Ising model on the stuffed honeycomb lattice, with J₁, J₁′ and h

The infinite stuffed honeycomb lattice consists of the integer points (x, y), of type A where x − y is divisible by 3 and B elsewhere, with metric R² = x² + xy + y². Each site has a spin σ = ±1, and H = Σ J σᵢσⱼ − Σ h σᵢ, counting each pair once, with couplings labelled by symmetry class.

class | R² | example | pairs per site
1 | 1 | (0,0) to (1,0), A–B | 2
1′ | 1 | (1,0) to (0,1), B–B | 1

Bound the ground-state energy per site, E₀, for (J₁, J₁′, h) = (−3, 2, 1), (3, 2, 1) and (−12, 13, 1).

With spatial averages M = ⟨σ⟩ and C = ⟨σᵢσⱼ⟩, the energy per site is E = 2J₁C₁ + J₁′C₁′ − (1/3)hM_A − (2/3)hM_B. An inequality that holds in every state of a small cluster can be averaged over all the cluster's symmetry images. That makes it a linear constraint on these moments in any configuration, periodic or not. Below, a, b, c, … are the values on a cluster's sites, in order, and brackets give the classes of their pairs. Each step adds a constraint that the last optimum violates, and minimizes E again. The steps were picked from a wider search, with the final certificate known.

For (−3, 2, 1), E = −(1/3)M_A − (2/3)M_B − 6C₁ + 2C₁′. Term by term, E ≥ −9 at the moments (M_A, M_B, C₁, C₁′) = (1, 1, 1, −1).
On the pair a (1,0), b (0,1) [types BB; in class 1′], L₁ = ⟨(1−a)(1−b)⟩ = 1 − 2M_B + C₁′ ≥ 0. It was −2 at the last optimum; now linear programming gives E ≥ −25/3 at (1, 0, 1, −1).
On (0,0), (1,0) [types AB; in class 1], L₂ = ⟨(1−a)(1+b)⟩ = 1 − M_A + M_B − C₁ ≥ 0. It was −1; now E ≥ −8 at (0, 0, 1, −1).
On the equilateral triangle a (0,0), b (1,0), c (0,1) [types ABB; ab, ac in class 1; bc in 1′], ⟨(b+c−a)²⟩ = 3 − 4C₁ + 2C₁′ ≥ 1, as the sum is odd, so L₃ = 1 − 2C₁ + C₁′ ≥ 0. It was −2; now E ≥ −5 at (1, 1, 1, 1).
The certificate is E + 5 = (1/3)L₁ + (5/3)L₃ + (1/3)(1 − M_A) + (8/3)(1 − C₁), in which no term is negative. From above, a search of periodic cells suggests σ = +1 everywhere. Per cell 0 of 6 and 0 of 3 pairs are antiparallel, which matches the optimum, so E₀ = −5.
Relative to the ordering energy (a uniformly random configuration’s energy minus this one’s), 5, the gap went 80%, 67%, 60%, 0, and dropping one constraint reopens it to 60% (L₃). Dropping just L₁ costs nothing. For general couplings the multipliers are h/3 on L₁, (3J₁′ − h)/3 on L₃, h/3 on (1 − M_A) and (2h − 6J₁ − 6J₁′)/3 on (1 − C₁). Varying h alone, the proof holds for 0 ≤ h ≤ 6.

For (3, 2, 1), E = −(1/3)M_A − (2/3)M_B + 6C₁ + 2C₁′. With L₁ to L₃, E ≥ −25/3 at (1, 0, −1, −1).
On the sites of L₂, L₄ = ⟨(1−a)(1−b)⟩ = 1 − M_A − M_B + C₁ ≥ 0. It was −1; now E ≥ −8 at (0, 0, −1, −1).
On the sites of L₃, (a+b+c)² ≥ 1 gives L₅ = 1 + 2C₁ + C₁′ ≥ 0. It was −2; now E ≥ −13/3 at (−1, 1, −1, 1).
The certificate is E + 13/3 = (1/6)L₁ + (1/3)L₄ + (11/6)L₅ + 2(1 + C₁). Take σ = −1 on type A and σ = +1 on type B. Per cell 6 of 6 and 0 of 3 pairs are antiparallel, which matches the optimum, so E₀ = −13/3.
Relative to the ordering energy, 13/3, the gap went 92%, 85%, 0, and dropping one constraint reopens it to 15% (L₄) or 85% (L₅). Dropping just L₁ costs nothing. As M_B = 1 − (1/2)L₁ + (1/2)L₅ − (1 + C₁), and M_B ≤ 1 always, any configuration within ε of E₀ has 1 − 3ε ≤ M_B ≤ 1.

For (−12, 13, 1), E = −(1/3)M_A − (2/3)M_B − 24C₁ + 13C₁′. With L₁ to L₅, E ≥ −40/3 at (1, 0, 0, −1).
The certificate is E + 40/3 = (1/3)L₁ + 12L₃ + (1/3)(1 − M_A) + (2/3)(1 + C₁′). Take σ = −1 only where x − y ≡ 1 mod 3 (3-site cell). Per cell 3 of 6 and 3 of 3 pairs are antiparallel, which matches the optimum, so E₀ = −40/3.
Relative to the ordering energy, 40/3, dropping one constraint reopens the gap to 2.5% (L₁) or 178% (L₃). For general couplings the multipliers are h/3 on L₁, −J₁ on L₃, h/3 on (1 − M_A) and (3J₁ + 3J₁′ − h)/3 on (1 + C₁′). Varying h alone, the proof holds for 0 ≤ h ≤ 3. Above 3 the structure is beaten by σ = +1 everywhere, with moments (1, 1, 1, 1).

The searches whose results were kept took 0.2 s.